Mean-field theory and entanglement in the XY model on two triangles that share a side

Each site has a spin ½ with Pauli matrices X, Y, Z, and a string is a product of these. Is the lowest energy of a product of single-site states also a lower bound on the lowest eigenvalue E₀?
  (a) H = −X₁X₂ − X₁X₃ − X₂X₃ − X₂X₄ − X₃X₄ − Y₁Y₂ − Y₁Y₃ − Y₂Y₃ − Y₂Y₄ − Y₃Y₄
  (b) H = −X₁X₂ − X₁X₃ − X₂X₃ − X₂X₄ − X₃X₄ − 3Y₁Y₂ − 3Y₁Y₃ − 3Y₂Y₃ − 3Y₂Y₄ − 3Y₃Y₄

Bounds are rounded outwards (lower ones down, upper ones up). Percentages come from the rounded numbers as printed.

(a) Such a product, with Bloch vectors (xᵢ, yᵢ, zᵢ), has the energy E = −x₁x₂ − x₁x₃ − x₂x₃ − x₂x₄ − x₃x₄ − y₁y₂ − y₁y₃ − y₂y₃ − y₂y₄ − y₃y₄. Each vector has length at most 1, so with one Lagrange multiplier for each site,
  L = 2(x₁² + y₁²) + 3(x₂² + y₂²) + 3(x₃² + y₃²) + 2(x₄² + y₄²) ≤ 10,
and completing the squares gives
  2E + L = (1/2)(2x₁ − x₂ − x₃)² + (1/2)(−x₂ − x₃ + 2x₄)² + 2(x₂ − x₃)² + (1/2)(2y₁ − y₂ − y₃)² + (1/2)(−y₂ − y₃ + 2y₄)² + 2(y₂ − y₃)².
So every product of single-site states, and every mixture of them, has E ≥ −5.

Now allow entanglement, and start from the uniform mixture with X₁X₂ = X₂X₃ = X₂X₄ = 1. With c = cos θ and s = sin θ, U = exp(iθG/2) has U†PU = cP + i·sPG if P anticommutes with G. Apply U in turn for
  G = X₁Z₂Y₄, c₁ = 24/25, s₁ = −7/25
  G = X₂Y₃Z₄, c₂ = 12/13, s₂ = −5/13
  G = X₁Z₂Y₃, c₃ = 24/25, s₃ = −7/25
  G = Y₁Z₂X₃, c₄ = 24/25, s₄ = −7/25
Only products of the fixed strings have nonzero means in the starting state, so ⟨X₁X₂⟩ = ⟨X₃X₄⟩ = c₁c₃ + s₁s₂s₃ = 7243/8125, ⟨X₁X₃⟩ = ⟨X₂X₄⟩ = c₂c₃c₄ = 6912/8125, ⟨X₂X₃⟩ = c₁c₂c₄ = 6912/8125, ⟨Y₁Y₂⟩ = −c₁c₂s₄ = 2016/8125, ⟨Y₁Y₃⟩ = c₂s₃s₄ = 588/8125, ⟨Y₂Y₃⟩ = s₁s₂c₃ − c₁s₃ = 3024/8125, ⟨Y₂Y₄⟩ = −s₁c₃c₄ + c₁s₂s₃c₄ = 72576/203125, ⟨Y₃Y₄⟩ = −s₂c₄ = 24/65. This gives ⟨H⟩ = −7243/8125 − 6912/8125 − 6912/8125 − 6912/8125 − 7243/8125 − 2016/8125 − 588/8125 − 3024/8125 − 72576/203125 − 24/65 ≤ −5.7542. That is 15% deeper than the bound on products. So mean-field theory gives no lower bound, and every ground state is entangled.

On any set of mutually anticommuting strings P, Σ⟨P⟩² ≤ 1, because the operator Σ⟨P⟩P has the mean Σ⟨P⟩² and squares to that same number. These inequalities can be added with weights. The weighted sets
  1 × {X₁X₃, Y₁Y₂}
  1 × {X₂X₃, Y₁Y₃}
  1 × {X₁X₂, Y₂Y₃}
  1 × {X₃X₄, Y₂Y₄}
  1 × {X₂X₄, Y₃Y₄}
add up to ⟨X₁X₂⟩² + ⟨X₁X₃⟩² + ⟨X₂X₃⟩² + ⟨X₂X₄⟩² + ⟨X₃X₄⟩² + ⟨Y₁Y₂⟩² + ⟨Y₁Y₃⟩² + ⟨Y₂Y₃⟩² + ⟨Y₂Y₄⟩² + ⟨Y₃Y₄⟩² ≤ 5. By Cauchy–Schwarz, with each squared coupling divided by its coefficient in that sum,
  ⟨H⟩² ≤ 5·(1 + 1 + 1 + 1 + 1 + 1 + 1 + 1 + 1 + 1) = 50,
so all states have ⟨H⟩ ≥ −5√2 ≥ −7.0711.

Hence −7.0711 ≤ E₀ ≤ −5.7542, a gap of 23% of the trial energy's depth below the spectrum's mean (at 0). Numerically (uncertified) E₀ ≈ −6.7446, so the upper bound has 75% of the slack.

(b) Here E = −x₁x₂ − x₁x₃ − x₂x₃ − x₂x₄ − x₃x₄ − 3y₁y₂ − 3y₁y₃ − 3y₂y₃ − 3y₂y₄ − 3y₃y₄. With
  L = 6(x₁² + y₁²) + 9(x₂² + y₂²) + 9(x₃² + y₃²) + 6(x₄² + y₄²) ≤ 30,
we have
  2E + L = (3/2)(2y₁ − y₂ − y₃)² + (3/2)(−y₂ − y₃ + 2y₄)² + 6(y₂ − y₃)² + (1/6)(6x₁ − x₂ − x₃)² + (1/6)(−x₂ − x₃ + 6x₄)² + (2/39)(13x₂ − 2x₃)² + (110/13)x₃².
So every product of single-site states has E ≥ −15.

Now allow entanglement, and take these blocks side by side (unnormalized, with Z = 1 on ↑):
  3|↑↑↑⟩ − 4i|↑↑↓⟩ − 4i|↑↓↑⟩ − 4|↑↓↓⟩ − 4i|↓↑↑⟩ − 4|↓↑↓⟩ − 4|↓↓↑⟩ + 3i|↓↓↓⟩ on sites 1, 2 and 3, with ⟨X₂⟩ = ⟨X₃⟩ = 0, ⟨Y₂⟩ = ⟨Y₃⟩ = −56/57, ⟨X₁X₂⟩ = ⟨X₁X₃⟩ = ⟨X₂X₃⟩ = 8/57, ⟨Y₁Y₂⟩ = ⟨Y₁Y₃⟩ = ⟨Y₂Y₃⟩ = 56/57
  |↑⟩ − i|↓⟩ on site 4, with ⟨X₄⟩ = 0, ⟨Y₄⟩ = −1
A term's mean is the product of its parts' means in the blocks. This gives ⟨H⟩ = −8/57 − 8/57 − 8/57 − 3·(56/57) − 3·(56/57) − 3·(56/57) − 3·(−56/57)·(−1) − 3·(−56/57)·(−1) = −288/19 ≤ −15.1578. That is 1.1% deeper than the bound on products, so the ground state is entangled.

The weighted sets
  1 × {X₁X₃, Y₁Y₂}
  1 × {X₂X₃, Y₁Y₃}
  1 × {X₁X₂, Y₂Y₃}
  1 × {X₃X₄, Y₂Y₄}
  1 × {X₂X₄, Y₃Y₄}
add up to ⟨X₁X₂⟩² + ⟨X₁X₃⟩² + ⟨X₂X₃⟩² + ⟨X₂X₄⟩² + ⟨X₃X₄⟩² + ⟨Y₁Y₂⟩² + ⟨Y₁Y₃⟩² + ⟨Y₂Y₃⟩² + ⟨Y₂Y₄⟩² + ⟨Y₃Y₄⟩² ≤ 5. By Cauchy–Schwarz,
  ⟨H⟩² ≤ 5·(1 + 1 + 1 + 1 + 1 + 9 + 9 + 9 + 9 + 9) = 250,
so all states have ⟨H⟩ ≥ −5√10 ≥ −15.8114.

Hence −15.8114 ≤ E₀ ≤ −15.1578, a gap of 4.3% of the trial energy's depth below the spectrum's mean (at 0). Numerically E₀ ≈ −15.5440, so the upper bound has 59% of the slack.